Ground-state bootstrap of a Kerr oscillator with one- and three-photon driving

A bosonic mode a has, with no cut-off on the number of quanta,
  H = a†²a² − 2a†a − 0.25(a† + a) − (a†³ + a³).
Bound its lowest eigenvalue E₀ on both sides.

Bounds, including derived ones, are rounded outwards (lower ones down, upper ones up). Widths and growth factors come from the printed numbers, and keep two significant digits.

Means are taken in a ground state, averaged over complex conjugation, so they are real. The equation of motion is
  [a, H] = 2a†a² − 3a†² − 2a − 0.25
For y(m, n) = ⟨a†ᵐaⁿ⟩, stationarity is the recursion
  2(m − n) y(m + 1, n + 1) + 3n y(m + 2, n − 1) − 3m y(m − 1, n + 2) + (m − n)(m + n − 3) y(m, n) + 3n(n − 1) y(m + 1, n − 2) + 0.25n y(m, n − 1) − 0.25m y(m − 1, n) − 3m(m − 1) y(m − 2, n + 1) + n(n − 2)(n − 1) y(m, n − 3) − m(m − 2)(m − 1) y(m − 3, n) = 0
Some of its first cases, as ⟨[O, H]⟩ = 0, are
  O = a: 2⟨a†a²⟩ − 3⟨a²⟩ − 2⟨a⟩ − 0.25 = 0
  O = a²: 4⟨a†a³⟩ − 6⟨a†a²⟩ − 2⟨a²⟩ − 6.5⟨a⟩ = 0
  O = a†a²: 2⟨a†²a³⟩ + 3⟨a⁴⟩ − 6⟨a†a³⟩ − 5.75⟨a²⟩ − 0.5⟨a†a⟩ = 0
  O = a³: 6⟨a†a⁴⟩ − 9⟨a†²a²⟩ − 0.75⟨a²⟩ − 18⟨a†a⟩ − 6 = 0
No operator lowers the ground energy, so ⟨O†[H, O]⟩ ≥ 0:
  O = a: −2⟨a†²a²⟩ + 3⟨a³⟩ + 2⟨a†a⟩ + 0.25⟨a⟩ ≥ 0
  O = a†: 2⟨a†²a²⟩ − 3⟨a³⟩ + 2⟨a†a⟩ − 0.25⟨a⟩ − 2 ≥ 0
  O = a†a: 9⟨a³⟩ + 0.25⟨a⟩ ≥ 0
  O = a²: −4⟨a†³a³⟩ + 6⟨a†a⁴⟩ + 2⟨a†²a²⟩ + 6⟨a³⟩ + 0.5⟨a†a²⟩ ≥ 0
  O = a†²: 4⟨a†³a³⟩ − 6⟨a†a⁴⟩ + 22⟨a†²a²⟩ − 18⟨a³⟩ − 0.5⟨a†a²⟩ + 16⟨a†a⟩ − ⟨a⟩ − 4 ≥ 0

For a short certificate, H equals −12.7 + v†Gv, where the positive pivots of G's Gaussian elimination show that it is a sum of squares:
  v = (a², a†a, a, a†, 1), G = [0.585, 0, −0.0731, −1, −0.106; 0, 0.415, 0.1261, −0.053, −2.1; −0.0731, 0.1261, 0.055, 0.106, −0.638; −1, −0.053, 0.106, 1.73, 0.441; −0.106, −2.1, −0.638, 0.441, 10.97], pivots ≈ 0.59, 0.42, 0.0075, 0.013, 0.29
So E₀ ≥ −12.7.

By themselves, squares O†O with O above degree 2 add nothing, since their leading terms can't cancel. They count in the rows that impose both ⟨O†O⟩ ≥ 0 and ⟨O†[H, O]⟩ ≥ 0. The table has the least and greatest ⟨H⟩ that the constraints allow, for all O up to a degree, from exactly checked semidefinite duals. The width between them is relative to 0.322, the best upper bound's gain over the best coherent state, whose energy is about −9.006.

constraints | free moments | lower | upper | width | seconds
squares only | 8 | −11.999 | none | — | 0.01
both, degree 2 | 8 | −11.999 | −1.720 | 32 | 0.02
both, degree 3 | 11 | −9.831 | −3.493 | 20 | 0.05
both, degree 4 | 14 | −9.3320 | −7.669 | 5.2 | 0.07
both, degree 5 | 17 | −9.3278841 | −9.012 | 0.98 | 0.2
both, degree 6 | 20 | −9.327878549 | −9.3278694 | 2.8×10⁻⁵ | 0.3
both, degree 7 | 23 | −9.327878549 | −9.327878548 | 3.1×10⁻⁹ | 0.8

A trial state with 70 oscillator states gives E₀ ≤ −9.327878548. With constraints left out at degree 6, and a looser tolerance that alone can cost up to 4×10⁻⁹, each bound's distance from the opposite end of the best interval, [−9.327878549, −9.327878548], grows by the factor in brackets:

restriction | lower | upper
O above degree 2 only annihilates | −11.330 (×2.0×10⁹) | −3.570 (×6.3×10⁵)
O above degree 2 has at most one creation operator | −9.3333 (×5.4×10⁶) | −7.527 (×2.0×10⁵)
⟨O†[H, O]⟩ ≥ 0 only to degree 5, stationarity kept | −9.327878550 (×2.0) | −9.32732 (×61)
⟨O†O⟩ only to degree 5 | −9.327878556 (×8.0) | −9.256 (×7900)

With ⟨H⟩ at most the trial state's energy, the constraints bound other means, beside uncertified values.

mean of | certified at degree 6 | an optimum with squares only
a†a | [3.99827, 3.99828] | 4.81
a†²a² | [17.05315, 17.05316] | 18.43
a† + a | [3.95190, 3.95191] | 0.54
a†² + a² | [8.09031, 8.09032] | 0.93

The best coherent state, rounded to a = 2, gives E₀ ≤ −9.000. The ratio ⟨a†²a²⟩/⟨a†a⟩² is in [1.0667, 1.0668], so the quanta are bunched. The variance of i(a† − a) is in [0.9062, 0.9063], below the vacuum's 1.